Quantum Max Cut on a bipartite graph with 12 vertices and 14 edges, with weights

On 12 qubits, hᵢⱼ = (1 − SWAPᵢⱼ)/2 projects on a singlet. Bound the top eigenvalue λ of Σ w hᵢⱼ over the 14 edges:
w = 2 on 2–12, 4–5, 5–6, 6–7, 9–11, 11–12
w = 1 on 1–2, 1–4, 2–3, 3–4, 7–8, 7–10, 8–9, 9–10

Bounds are rounded outwards (lower ones down, upper ones up). Percentages come from the printed bounds, and the share of λ that the matching achieves is rounded down.

Any state's score bounds λ from below. A maximum cut, {1,3,5,7,9,12} | {2,4,6,8,10,11}, takes every edge, and scores 20/2 as a product state. Singlets on the matching 2–12, 4–5, 6–7, 9–11 leave 1/4 on the other edges, and score 8 + 12/4 = 11.

From above, a star of d edges has Σh ≤ (d+1)/2, so the positive parts of 2⟨h⟩ − 1 form a fractional matching. Its dual, yᵢ + yⱼ ≥ w with y = 1 on {2,4,5,6,7,9,11,12} (0 elsewhere), gives λ ≤ (20 + 8)/2 = 14.

Squares of Hermitian operators are nonnegative, and expand by h² = h and {hᵢⱼ, hᵢₖ} = (hᵢⱼ + hᵢₖ − hⱼₖ)/2. Images are under the 16 symmetries generated by (8 10), (2 4)(5 12)(6 11)(7 9), (1 3) and (1 8)(2 7)(3 10)(4 9)(5 11)(6 12).
  (2 − (h₁,₂ + h₂,₃ + h₂,₁₂))² = 4 − 2(h₁,₂ + h₂,₃ + h₂,₁₂) − 0.5(h₁,₃ + h₁,₁₂ + h₃,₁₂), weight 3, 4 images
  (3 − 2(h₂,₁₂ + h₁₁,₁₂))² = 9 − 6(h₂,₁₂ + h₁₁,₁₂) − 2h₂,₁₁, weight 1, 4 images
The weighted sum is ≥ 0, with constant 4×3×4 + 4×9 = 84. Dropping non-edges, each coefficient of −h should reach 6w:
  8 edges like 1–2: 3×2 = 6
  2–12, 4–5, 6–7, 9–11: 3×2 + 6 = 12
  5–6, 11–12: 2×6 = 12
So λ ≤ 84/6 = 14.

Diagonalization certifies 13.37602 ≤ λ ≤ 13.37603. Measured from the lower end, the stars are 4.7% off and these squares 4.7%. At level k of a hierarchy, a semidefinite program finds the best sum of squares of degree-k polynomials in Paulis or swaps:
  Pauli level 1 (16 moments): λ ≤ 20.0001, 50% off
  swap level 1 (236 moments): λ ≤ 13.5045, 0.96% off
  Pauli level 2 (236 moments, 0.2 s): λ ≤ 13.4011, 0.19% off
  swap level 1 plus products of two edges (500 moments, 0.4 s): λ ≤ 13.37650, 0.0036% off

Uncertified ⟨h⟩ at swap level 1 (in brackets, the top eigenstate), for one edge of each symmetry class: 0.65 (0.64) on 1–2, 0.66 (0.66) on 2–12, 0.76 (0.74) on 5–6.

Total spin 6 scores 0. For each lower total spin S, the top eigenvalue, and its bound from swap level 1 with ⟨hS²⟩ = S(S+1)⟨h⟩ imposed:
  S = 5, irrep [11,1], dimension 12 − 1 = 11: x/2 ≈ 3.732, where x² − 8x + 4 = 0; bound 3.826
  S = 4, irrep [10,2], dimension 66 − 12 = 54: 7.356; bound 7.542
  S = 3, irrep [9,3], dimension 220 − 66 = 154: 10.060; bound 10.540
  S = 2, irrep [8,4], dimension 495 − 220 = 275: 12.300; bound 12.578
  S = 1, irrep [7,5], dimension 792 − 495 = 297: 13.030; bound 13.345
  S = 0, irrep [6,6], dimension 924 − 792 = 132: 13.376; bound 13.501
Only S = 0 has a bound reaching λ.

By the printed squares alone, the matching achieves 11/14 ≥ 78.5% of λ.